Spectral gap of a quantum graph with nine vertices and 16 wires

The wires are AB, AD, AI, BC, BE, CG, CH, DE, DF, DG, DH, EG, FG, GH of length 1; CF, EH of length 3. The Hamiltonian is −d²/dx², with ψ continuous and outgoing slopes that add up to zero at each vertex, so λ₁ = 0. Bound the gap λ₂. How far does it fall when a wire is cut at its midpoint?

Bounds are rounded outwards (lower ones down, upper ones up). Percentages and ratios come from the printed bounds.

Cutting AI disconnects the graph, so rearrangement compares it only with an interval of the same length 20 (Nicaise): λ₂ ≥ π²/400 ≥ 0.0246.

From above, take ψ linear on each wire, with A = 7, B = 3, C = −2, D = 0, E = 0, F = −3, G = −2, H = −2, I = 11.

wire | ℓ | ∫ψ′² | ∫ψ | ∫ψ²
AB | 1 | 16 | 5 | 79/3
AD | 1 | 49 | 7/2 | 49/3
AI | 1 | 16 | 9 | 247/3
BC | 1 | 25 | 1/2 | 7/3
BE | 1 | 9 | 3/2 | 3
CF | 3 | 1/3 | −15/2 | 19
CG | 1 | 0 | −2 | 4
CH | 1 | 0 | −2 | 4
DE | 1 | 0 | 0 | 0
DF | 1 | 9 | −3/2 | 3
DG | 1 | 4 | −1 | 4/3
DH | 1 | 4 | −1 | 4/3
EG | 1 | 4 | −1 | 4/3
EH | 3 | 4/3 | −3 | 4
FG | 1 | 1 | −5/2 | 19/3
GH | 1 | 0 | −2 | 4
all | 20 | 416/3 | −4 | 536/3

With its mean removed, λ₂ ≤ (416/3)/(536/3 − (−4)²/20) = 520/667 ≤ 0.7797.

On all such functions, ∫ψ′² − 0.75∫ψ² has the diagonal (2.25, 2.25, 1.833, 3.75, 1.833, 1.083, 3.75, 1.833, 0.75) and the off-diagonals −1.125 for ℓ = 1 and −0.7083 for ℓ = 3. Of its pivots 2.25, 1.69, 1.08, 2.87, −0.515, 3.41, 10.8, 3.31, 0.037, one is negative, so these functions' gap exceeds 0.75. The rest of a general ψ vanishes at the vertices, adds its energy without a cross term, and costs at least π²/9. By Cauchy–Schwarz, 1/λ₂ ≤ 1/0.75 + 9/π², so λ₂ ≥ 0.4453. Dividing the wires into equal elements, the same two arguments give:

length | nodes | lower | upper | width/upper | time
1 | 13 | 0.640 | 0.686 | 6.7% | 8 ms
1/2 | 33 | 0.647 | 0.659 | 1.8% | 4 ms
1/4 | 73 | 0.6489 | 0.6517 | 0.43% | 7 ms
1/8 | 153 | 0.64932 | 0.65000 | 0.10% | 30 ms

On a wire of length ℓ, a solution of energy k² is fixed by its end values, which allows an exact count. The number of levels below k² is Σ⌊kℓ/π⌋ plus the number of negative Gaussian pivots of the vertex matrix with diagonal Σ cot kℓ and off-diagonals −1/sin kℓ.

Here every kℓ is below π, so only the pivots count.

k | pivots, A to I | count
0.80588 | 2.88, 2.21, 0.880, 3.73, −1.29, 2.81, 9.35, 1.78, 2.6×10⁻⁵ | 1
0.80589 | 2.88, 2.21, 0.880, 3.73, −1.29, 2.81, 9.35, 1.78, −6.4×10⁻⁵ | 2

The count alone gives 0.649442 ≤ λ₂ ≤ 0.649459, and its lower bound is 26 times the first one.

A cut only removes a constraint, so it cannot raise λ₂. The same count is repeated for each wire that lies on a loop.

cut | trial ψ at its vertices | new λ₂ ≥ | new λ₂ ≤ | change of midpoint
AD | 7, 0 | 0.31672 | 0.31673 | −51%
BC | 3, −2 | 0.43536 | 0.43537 | −33%
AB | 7, 3 | 0.41315 | 0.41316 | −36%
BE | 3, 0 | 0.51870 | 0.51871 | −20%
DF | 0, −3 | 0.46207 | 0.46208 | −29%
DG | 0, −2 | 0.62510 | 0.62511 | −3.7%
DH | 0, −2 | 0.59915 | 0.59916 | −7.7%
EG | 0, −2 | 0.56138 | 0.56139 | −14%
EH | 0, −2 | 0.57580 | 0.57581 | −11%
CF | −2, −3 | 0.52292 | 0.52293 | −19%
FG | −3, −2 | 0.52299 | 0.52300 | −19%
CG | −2, −2 | 0.62812 | 0.62813 | −3.3%
CH | −2, −2 | 0.54626 | 0.54627 | −16%
DE | 0, 0 | 0.60766 | 0.60767 | −6.4%
GH | −2, −2 | 0.63145 | 0.63146 | −2.8%

Among these, the largest fall is 51%, for AD.